Testing second-order perturbation theory for a particle on the 3-sphere

(a) A particle on the unit 3-sphere has H = −∇² + V with V = (1/2) cos θ − 4 cos³θ (ħ²/2m = 1), where θ is the angle from a pole. E₀ is its lowest energy. Let C be the energy through second order in P = V. First order is too high and the second-order term is negative, which suggests E₀ ≥ C. Prove or refute this.
(b) As in (a), with V = (1/2) cos θ − 6 cos³θ.

Bounds are rounded outwards (lower ones down, upper ones up), and in the proof C is rounded towards E₀. Gaps and percentages come from the rounded numbers as printed.

(a) The ground state has no node, so work among functions of θ alone. Here ∇²ψ = ψ″ + 2ψ′ cot θ, with weight sin²θ. With c = cos θ ∈ [−1, 1], V = c/2 − 4c³.

Without P = c/2 − 4c³ the state is φ = 1, at energy 0. Averaging over the normalized measure, ⟨cⁿ⁺²⟩/⟨cⁿ⟩ = (n + 1)/(n + 4) and odd moments vanish, so ⟨c²⟩ = 1/4, ⟨c⁴⟩ = 1/8 and ⟨c⁶⟩ = 5/64. Then the first order is ⟨−4c³ + c/2⟩ = 0. The correction gφ solves −∇²g = 4c³ − c/2, and matching powers gives g = 4c³/15 + 11c/30. The second order is
  ⟨gP⟩ = ⟨−16c⁶/15 − 4c⁴/3 + 11c²/60⟩ = −1/12 − 1/6 + 11/240 = −49/240
so C = −49/240 > −0.2042.

Take ψ = 1 + c/3 + c²/6 + c³/3, so that ψ′ = (−c² − c/3 − 1/3) sin θ. Averaging over the normalized measure, ⟨cⁿ⁺²⟩/⟨cⁿ⟩ = (n + 1)/(n + 4) and odd moments vanish, so ⟨c²⟩ = 1/4, ⟨c⁴⟩ = 1/8, ⟨c⁶⟩ = 5/64 and ⟨c⁸⟩ = 7/128. Then
  norm = ⟨c⁶/9 + c⁵/9 + c⁴/4 + 7c³/9 + 4c²/9 + 2c/3 + 1⟩ = 5/576 + 1/32 + 1/9 + 1 = 221/192
  kinetic = ⟨−c⁶ − 2c⁵/3 + 2c⁴/9 + 4c³/9 + 2c²/3 + 2c/9 + 1/9⟩ = −5/64 + 1/36 + 1/6 + 1/9 = 131/576
  potential = ⟨−4c⁹/9 − 4c⁸/9 − 17c⁷/18 − 55c⁶/18 − 119c⁵/72 − 41c⁴/18 − 34c³/9 + c²/3 + c/2⟩ = −7/288 − 275/1152 − 41/144 + 1/12 = −535/1152
and E₀ ≤ (131/576 − 535/1152)/(221/192) = −7/34 < −0.2058. That is less than C, so the claim is false.

A valid lower bound. For real W(θ), integrating ‖ψ′ + Wψ‖² by parts gives H = A†A + U, with A = d/dθ + W and U = V + div W − W², where div W = W′ + 2W cot θ. As A†A ≥ 0, E₀ ≥ inf U, and a number lies under U if the difference can be written with no negative term. With W = (bc² + a) sin θ, U = b²c⁶ + (2ab − b²)c⁴ + (5b − 4)c³ + (a² − 2ab)c² + (3a − 2b + 1/2)c − a², and inf U is largest near a = 0.373 and b = 0.766. For W = (4c²/5 + 11/30) sin θ,
  div W = 4c³ − c/2 and W² = −16c⁶/25 + 4c⁴/75 + 407c²/900 + 121/900
  U = 16c⁶/25 − 4c⁴/75 − 407c²/900 − 121/900
  U + 23/75 = 16c⁶/25 − 4c⁴/75 − 407c²/900 + 31/180 = (c² − 1/2)²(16c²/25 + 44/75) + (23/900)(1 − c²) ≥ 0
so E₀ ≥ −23/75 > −0.3067.

So −0.3067 ≤ E₀ ≤ −0.2058, a gap of 3.1% of the zero-point energy (3.29). Numerically (uncertified) E₀ ≈ −0.20764. On the same scale the lower bound misses it by 3.0%, and the upper by 0.056%. C ≈ −0.20417 lies above the numerical E₀ by 0.11% of that scale.

(b) With c = cos θ ∈ [−1, 1], V = c/2 − 6c³.

Without P = c/2 − 6c³ the state is φ = 1, at energy 0. Averaging over the normalized measure, ⟨cⁿ⁺²⟩/⟨cⁿ⟩ = (n + 1)/(n + 4) and odd moments vanish, so ⟨c²⟩ = 1/4, ⟨c⁴⟩ = 1/8 and ⟨c⁶⟩ = 5/64. Then the first order is ⟨−6c³ + c/2⟩ = 0. The correction gφ solves −∇²g = 6c³ − c/2, and matching powers gives g = 2c³/5 + 19c/30. The second order is
  ⟨gP⟩ = ⟨−12c⁶/5 − 18c⁴/5 + 19c²/60⟩ = −3/16 − 9/20 + 19/240 = −67/120
so C = −67/120 > −0.5584.

Take ψ = 1 + 5c/8 + c²/2 + c³/2, so that ψ′ = (−3c²/2 − c − 5/8) sin θ. Averaging over the normalized measure, ⟨cⁿ⁺²⟩/⟨cⁿ⟩ = (n + 1)/(n + 4) and odd moments vanish, so ⟨c²⟩ = 1/4, ⟨c⁴⟩ = 1/8, ⟨c⁶⟩ = 5/64 and ⟨c⁸⟩ = 7/128. Then
  norm = ⟨c⁶/4 + c⁵/2 + 7c⁴/8 + 13c³/8 + 89c²/64 + 5c/4 + 1⟩ = 5/256 + 7/64 + 89/256 + 1 = 189/128
  kinetic = ⟨−9c⁶/4 − 3c⁵ − 5c⁴/8 + 7c³/4 + 159c²/64 + 5c/4 + 25/64⟩ = −45/256 − 5/64 + 159/256 + 25/64 = 97/128
  potential = ⟨−3c⁹/2 − 3c⁸ − 41c⁷/8 − 19c⁶/2 − 253c⁵/32 − 107c⁴/16 − 679c³/128 + 5c²/8 + c/2⟩ = −21/128 − 95/128 − 107/128 + 5/32 = −203/128
and E₀ ≤ (97/128 − 203/128)/(189/128) = −106/189 < −0.5608. That is less than C, so the claim is false.

A valid lower bound. With W = (bc² + a) sin θ, U = b²c⁶ + (2ab − b²)c⁴ + (5b − 6)c³ + (a² − 2ab)c² + (3a − 2b + 1/2)c − a², and inf U is largest near a = 0.650 and b = 1.07. For W = (9c²/8 + 5/8) sin θ,
  div W = 45c³/8 − 3c/8 and W² = −81c⁶/64 − 9c⁴/64 + 65c²/64 + 25/64
  U = 81c⁶/64 + 9c⁴/64 − 3c³/8 − 65c²/64 + c/8 − 25/64
  U + 31/40 = (c + 2/3)²[(81/64)(c² − 2c/3 − 1/12)² + (189/128)(c − 47/63)² + 389/125952] + (405/4592)(c − 107/270)² ≥ 0
so E₀ ≥ −31/40 = −0.775.

So −0.7750 ≤ E₀ ≤ −0.5608, a gap of 4.3% of the zero-point energy (4.93). Numerically (uncertified) E₀ ≈ −0.57027. On the same scale the lower bound misses it by 4.2%, and the upper by 0.19%. C ≈ −0.55833 lies above the numerical E₀ by 0.24% of that scale.